Cutting planes from counting electrons and coupling spins: 7 electrons in 6 orbitals of AlSe at 3.55 Å

AlSe, with its nuclei 3.55 Å apart along z. We keep 7 electrons in 6 localized ROHF/def2-SVP orbitals of the doublet, and freeze the other 40. Filled in the mean field: 1 = s(Al), 2 = px(Se), 3 = py(Se). Half filled: 4 = σ(Al–Se). Empty: 5 = px(Al), 6 = py(Al).

H = Σ h_pq E_pq + ½ Σ (pq|rs)(E_pq E_rs − δ_qr E_ps), where E_pq = a_p†a_q + b_p†b_q, and a and b annihilate up and down electrons. Our bounds are for this finite model, defined by these rounded integrals, with h_pq = h_qp, (pq|rs) = (qp|rs) = (rs|pq) and all others zero. All energies are in millihartree.
h11 = −1593, h22 = −1932, h33 = −1932, h44 = −1911, h55 = −1346, h66 = −1346, h14 = −96, h25 = 101, h36 = 101
(11|11) = 364, (11|22) = 145, (11|33) = 145, (11|44) = 179, (11|55) = 315, (11|66) = 315, (22|22) = 396, (22|33) = 352, (22|44) = 326, (22|55) = 152, (22|66) = 149, (33|33) = 396, (33|44) = 326, (33|55) = 149, (33|66) = 152, (44|44) = 344, (44|55) = 175, (44|66) = 175, (55|55) = 303, (55|66) = 270, (66|66) = 303
(12|12) = 2, (13|13) = 2, (14|14) = 14, (15|15) = 66, (16|16) = 66, (23|23) = 22, (24|24) = 20, (25|25) = 13, (26|26) = 1, (34|34) = 20, (35|35) = 1, (36|36) = 13, (45|45) = 4, (46|46) = 4, (56|56) = 17
(11|14) = −15, (11|25) = 27, (11|36) = 27, (22|14) = 23, (22|25) = −46, (22|36) = −38, (33|14) = 23, (33|25) = −38, (33|36) = −46, (44|14) = 24, (44|25) = −28, (44|36) = −28, (55|14) = −9, (55|25) = 24, (55|36) = 20, (66|14) = −9, (66|25) = 20, (66|36) = 24
(12|15) = 10, (12|24) = 2, (13|16) = 10, (13|34) = 2, (14|25) = −4, (14|36) = −4, (15|24) = 2, (15|45) = −4, (16|34) = 2, (16|46) = −4, (23|26) = −4, (23|35) = −4, (23|56) = 2, (24|45) = −2, (25|36) = 11, (26|35) = 1, (26|56) = 2, (34|46) = −2, (35|56) = 2

How far can a lower bound on the energy E of the lowest doublet be raised by linear inequalities that can be derived by hand, with no new matrix conditions? The variational 2-RDM (two-electron reduced density matrix) lower bound, or bootstrap, is a semidefinite program. Its unknowns are the one- and two-body moments (expectation values), and it minimizes ⟨H⟩ under conditions that the true state meets. The moments that it finds, the minimizer, need not be those of any state. They can be taken real, and averaged over spin rotations and the changes of orbitals' signs that leave H unchanged. For an open shell, averaging over rotations makes the program smaller but the bound weaker. We start with the sum rules ⟨N⟩ = 7, ⟨E_pq N⟩ = 7⟨E_pq⟩ and ⟨S²⟩ = ¾, and with ⟨O†O⟩ ≥ 0 for every O that removes two electrons (the P condition), adds two (Q) or moves one (G). At each step we try several further conditions, and keep the cheapest that gains at least two thirds as much as the best.

For orbital 1, say, α1 = a1†a1, β1 = b1†b1, α1′ = 1 − α1, n1 = E11, m1 = 2 − n1, S1 is its spin, and z1, s1 and d1 project on zero, single and double occupation. A configuration lists the number of electrons in each orbital. The upper bound comes from a truncated configuration-interaction (CI) trial state, here CISD (up to two electrons moved from 221200), at −7591.738. Its main configurations, with their weights rounded down, are 221200 94.8%, 021202 1.8%, 021220 1.7%, 220201 0.74%, 211210 0.49%, 121120 0.07%. We build several such states with the help of full CI, which is affordable here, and pick one with a small error. Full CI also guides the search, by showing how much is left to gain. Numbers are computed in floating point unless they are called proved. Proved bounds are rounded outwards. Unproved energies and gains can be off by 1 in their last digit, as we round them so that they add up. Working uses the printed numbers, an expectation value given without working uses the unrounded moments, and a 0 may be a small number rounded.

Step 1. P, Q and G give −7600.425, which leaves a gap of 8.687. We show a few of the moments, rounded, in units of 10⁻⁴. We mostly pick ones that differ a lot from the trial state's, or that a test below depends on.
moment | meaning | trial state | minimizer
m2 | holes in px(Se) | 53 | 5510
m3 | holes in py(Se) | 10067 | 5510
z1 | s(Al) empty | 368 | 497
m1n5 | holes in s(Al) times electrons in px(Al) | 735 | 1472
m1n6 | holes in s(Al) times electrons in py(Al) | 754 | 1472
S1·S5 | spin correlation of s(Al) and px(Al) | 0 | 86
E52 | an electron from px(Se) to px(Al) | −905 | −139
Against the trial state, the minimizer changes the terms of H that move no electrons by +13.89. Among the others, it saves most on moving an electron from px(Se) to px(Al) (−6.96), then an electron from py(Se) to py(Al) (−5.18), then two electrons from px(Se) and py(Se) to px(Al) and py(Al) (−4.82).

To find the numbered tests, we scan thousands of simple inequalities at the minimizer, and pick a few that it breaks, favouring short ones with a large estimated gain.

(1) The spin of px(Al) can couple to s(Al) only while that holds one electron, and S1·S5 is −¾ in a singlet and ¼ in a triplet. So S1·S5 ≤ ¼ s1.
⟨¼ s1 − S1·S5⟩ = ¼(59) − 86 ≈ −71, which is impossible. The trial state gives 3.8.

(2) X = n5 + n6 − m1, the electrons in s(Al), px(Al) and py(Al) less 2, takes integer values, so X² ≥ X.
⟨X⟩ = ⟨n5 + n6 − m1⟩ = 1225 + 1225 − 1054 = 1396
⟨X²⟩ = ⟨m1 + n5 + n6 + 2 z1 + 2 d5 + 2 d6 − 2 m1n5 − 2 m1n6 + 2 n5n6⟩ = 1054 + 1225 + 1225 + 2(497) + 2(316) + 2(316) − 2(1472) − 2(1472) + 2(504) = 882
⟨½X(X − 1)⟩ = ½(882) − ½(1396) = −257, which is impossible. The trial state gives 7.9.

(3) X = β5 + β6 − α1′ takes integer values, so X(X − 1) ≥ 0.
⟨½X(X − 1)⟩ = ⟨α1′ − α1′β5 − α1′β6 + β5β6⟩ = 527 − 397 − 397 + 143 = −124, which is impossible. The trial state gives 3.3.

A triangle inequality says that the probabilities of an occupation pattern on three spin orbitals and of its opposite have a nonnegative sum.
A condition's cost is its number of Lagrange multipliers: one for an equation or inequality, and r(r + 1)/2 for each spin block with r rows, which makes 2034 for P, Q and G. Its gain is the rise in the bound when we add it and solve again.
condition | cost | gain
(1) alone | 1 | 0.167
(2) alone | 1 | 0.822
(3) alone | 1 | 1.824
(2) for every choice of orbitals | 20 | 0.822
(1) for every choice of orbitals | 30 | 1.008
(3) for every choice of orbitals | 60 | 2.376
all triangle inequalities | 440 | 2.504
We keep (3) alone, and the gap falls to 6.863.

Step 2.
moment | meaning | trial state | minimizer
m2 | holes in px(Se) | 53 | 5394
S1·S3 | spin correlation of s(Al) and py(Se) | 0 | 82
S2·S5 | spin correlation of px(Se) and px(Al) | −32 | −521
E52 | an electron from px(Se) to px(Al) | −905 | −106
E51² | a pair from s(Al) to px(Al) | −2613 | −3030

(4) Let F be the part of H on s(Al), px(Al) and py(Al), with the mean field of electrons outside (2 in orbital 2, 2 in orbital 3, 2 in orbital 4), which makes h11 = −673, h55 = −412, h66 = −412, h15 = 0, h16 = 0 and h56 = 0.
Diagonalizing it for each number of electrons and spin that can occur there, and rounding down to eighths, shows that F is at least: (0, 0) 0, (1, ½) −673, (2, 0) −999.625, (2, 1) −836, (3, ½) −840.25, (3, 3/2) −746, (4, 0) −392, (4, 1) −425, (5, ½) 300, (6, 0) 1278.
With X = n1 + n5 + n6 − 2 and T = S1 + S5 + S6, it follows that F ≥ L = −999.625 + 16 X + 120 X² + 31 T². This is a subsystem constraint.
As plain numbers, the minimizer has ⟨F⟩ = −983.34, ⟨X⟩ = 0.0998, ⟨X²⟩ = 0.1085 and ⟨T²⟩ = 0.0984, so ⟨F − L⟩ = −983.34 + 999.625 − 16(0.0998) − 120(0.1085) − 31(0.0984) ≈ −1.38, which is impossible. The trial state gives 0.85. Mixing in 1.38/2.23 ≈ 62% of the trial state would repair it, so alone it can close at most that much of the gap.

(5) W = S2·S5 − S5·S6 vanishes unless px(Al) has an unpaired electron. If only orbital 2 has one too, W ≥ −¾, and if only 6 has, W ≥ −¼. If both have, W is 0 in the quartet and ±½√3 in the doublets. So, rounding down, W ≥ −⅞ s5.
⟨⅞ s5 + S2·S5 − S5·S6⟩ = ⅞(425) + (−521) − 79 ≈ −228, which is impossible. The trial state gives 12.2.

(6) Let T = S1 + S4, the spin of s(Al) and σ(Al–Se), and R = S − T. They must couple to spin ½, so T·S = ½(S² + T² − R²) is 0 if T² = 0, and otherwise has these ranges: T² = ¾, −¼ to ¾; T² = 2, −½ to 1. So T² − T·S ≥ 0.
⟨T·R⟩ = ⟨S1·S2 + S1·S3 + S1·S5 + S1·S6 + S2·S4 + S3·S4 + S4·S5 + S4·S6⟩ = 82 + 82 + 38 + 38 + 22 + 22 + 35 + 35 = 354
With T·S = T² + T·R, ⟨T² − T·S⟩ = ⟨−T·R⟩ = −354, which is impossible. The trial state gives 0.2.

condition | cost | gain
(4) alone | 1 | 0.109
(5) alone | 1 | 0.060
(6) alone | 1 | 0.276
(4), (5) and (6) | 3 | 0.472
(6) for every choice of orbitals | 15 | 0.355
(1) for every choice of orbitals | 30 | 0.193
(5) for every choice of orbitals | 120 | 0.253
all triangle inequalities | 440 | 0.680
We keep (4), (5) and (6), and the gap falls to 6.391.

Step 3.
moment | meaning | trial state | minimizer
m2 | holes in px(Se) | 53 | 5472
m3 | holes in py(Se) | 10067 | 5444
m1n5 | holes in s(Al) times electrons in px(Al) | 735 | 1356
m1n6 | holes in s(Al) times electrons in py(Al) | 754 | 1330
E52 | an electron from px(Se) to px(Al) | −905 | −234

(7) X = β5 + α6 − α1′ takes integer values, so X(X − 1) ≥ 0.
⟨½X(X − 1)⟩ = ⟨α1′ − α1′β5 − α1′α6 + β5α6⟩ = 539 − 342 − 330 + 90 = −43, which is impossible. The trial state gives 3.2.

(8) X = m2 + m3 − 1, or 3 less the electrons in px(Se) and py(Se), takes integer values, so X² ≥ X.
⟨X⟩ = ⟨m2 + m3 − 1⟩ = 5472 + 5444 − 10000 = 916
⟨X²⟩ = ⟨1 − m2 − m3 + 2 z2 + 2 z3 + 2 m2m3⟩ = 10000 − 5472 − 5444 + 2(88) + 2(90) + 2(668) = 776
⟨½X(X − 1)⟩ = ½(776) − ½(916) = −70, which is impossible. The trial state gives 7.4.

condition | cost | gain
(7) alone | 1 | 0.116
(8) alone | 1 | 0.046
(7) and (8) | 2 | 0.127
(8) for every choice of orbitals | 15 | 0.046
(1) for every choice of orbitals | 30 | 0.000
(7) for every choice of orbitals | 60 | 0.285
all triangle inequalities | 440 | 0.388
The last addition has cut the gain of (1) for every choice of orbitals from 0.193 to 0.000. We keep (7) for every choice of orbitals, and the gap falls to 6.106.

Step 4.
moment | meaning | trial state | minimizer
m2 | holes in px(Se) | 53 | 5460
m3 | holes in py(Se) | 10067 | 5373
m2n5 | holes in px(Se) times electrons in px(Al) | 52 | 990
S3·S6 | spin correlation of py(Se) and py(Al) | 0 | −418
E52 | an electron from px(Se) to px(Al) | −905 | −226
Against the trial state, the minimizer changes the terms of H that move no electrons by +19.33. Among the others, it saves most on moving an electron from px(Se) to px(Al) (−8.63), then an electron from py(Se) to py(Al) (−7.06), then two electrons from px(Se) and py(Se) to px(Al) and py(Al) (−3.30).

(9) The spin of py(Se) can couple to py(Al) only while that holds one electron. So S3·S6 ≥ −¾ s6.
⟨¾ s6 + S3·S6⟩ = ¾(435) + (−418) ≈ −92, which is impossible. The trial state gives 62. So alone it can close at most 92/154 ≈ 60% of the gap.

(10) X = α1′ + α2′ + β3′ − α5 − β6 takes integer values, so X(X − 1) ≥ 0.
⟨½X(X − 1)⟩ = ⟨α5 + β6 + α1′α2′ + α1′β3′ − α1′α5 − α1′β6 + α2′β3′ − α2′α5 − α2′β6 − β3′α5 − β3′β6 + α5β6⟩ = 532 + 507 + 150 + 213 − 318 − 333 + 135 − 379 − 166 − 187 − 387 + 106 = −127, which is impossible. The trial state gives 8.6.

condition | cost | gain
(9) alone | 1 | 0.025
(10) alone | 1 | 0.065
(8) for every choice of orbitals | 15 | 0.000
(9) for every choice of orbitals | 30 | 0.042
all triangle inequalities | 440 | 0.103
We keep all triangle inequalities, and the gap falls to 6.003.

Step 5.
moment | meaning | trial state | minimizer
m2 | holes in px(Se) | 53 | 5415
m3 | holes in py(Se) | 10067 | 5415
z1 | s(Al) empty | 368 | 496
m2n5 | holes in px(Se) times electrons in px(Al) | 52 | 997
E52 | an electron from px(Se) to px(Al) | −905 | −251

(11) X = α1′ + β2′ + α3′ − β5 − α6 takes integer values, so X(X − 1) ≥ 0.
⟨½X(X − 1)⟩ = ⟨β5 + α6 + α1′β2′ + α1′α3′ − α1′β5 − α1′α6 + β2′α3′ − β2′β5 − β2′α6 − α3′β5 − α3′α6 + β5α6⟩ = 510 + 510 + 195 + 165 − 328 − 310 + 131 − 366 − 154 − 154 − 366 + 100 = −67, which is impossible. The trial state gives 8.2.

(12) The spin of py(Al) can couple to s(Al) only while that holds one electron. So S1·S6 ≤ ¼ s1.
⟨¼ s1 − S1·S6⟩ = ¼(82) − 27 = −6.5, which is impossible. The trial state gives 4.1. So alone it can close at most 6.5/10.6 ≈ 61% of the gap.

condition | cost | gain
(11) alone | 1 | 0.063
(12) alone | 1 | 0.019
(10) alone | 1 | 0.063
(12) for every choice of orbitals | 30 | 0.019
(9) for every choice of orbitals | 30 | 0.000
We keep (11) alone, and the gap falls to 5.940.

Erdahl's T1 condition is ⟨O†O + OO†⟩ ≥ 0 for any sum O of products of three annihilators. The three-body terms cancel. T2 is like T1, but for products of a creator followed by two annihilators. T2′ extends T2 by letting each of its two squares add its own single annihilators, on any of the same orbitals, to O.
These five additions cost 505, and close 32% of the gap. Leaving out each addition in turn would lose 0.000, 0.227, 0.000, 0.096 and 0.063. So (7) for every choice of orbitals, for one, could now be dropped. For comparison, P, Q and G would leave 1.860 with all of T1 at a cost of 2695, or 1.606 with all of T2′ at a cost of 30201. On top of all of T2′, our inequalities would still gain 0.202, so it doesn't imply them all.

For the member of the multiplet with Sz = S, which S₊ annihilates, instead of the average over rotations, P, Q and G alone would cost 5772 and leave an energy gap of 5.932.

For the conditions that we kept, the Lagrange multipliers write H as a constant plus terms with nonnegative expectation values (a sum-of-squares certificate, too long to print). Rounding them and the trial state, checking in exact arithmetic and rounding the result outwards proves −7597.679 ≤ E ≤ −7591.738.
Evaluating the certificate in the trial state shows where the remaining gap is, rounded so as to add up: 0.349 in P, 0.986 in Q, 4.194 in G, 0.021 in (3), 0.095 in (4), (5) and (6), 0.079 in (7) for every choice of orbitals, 0.204 in all triangle inequalities and 0.012 in (11). Full CI gives −7591.896, so 0.158 of the gap is the trial state's own error.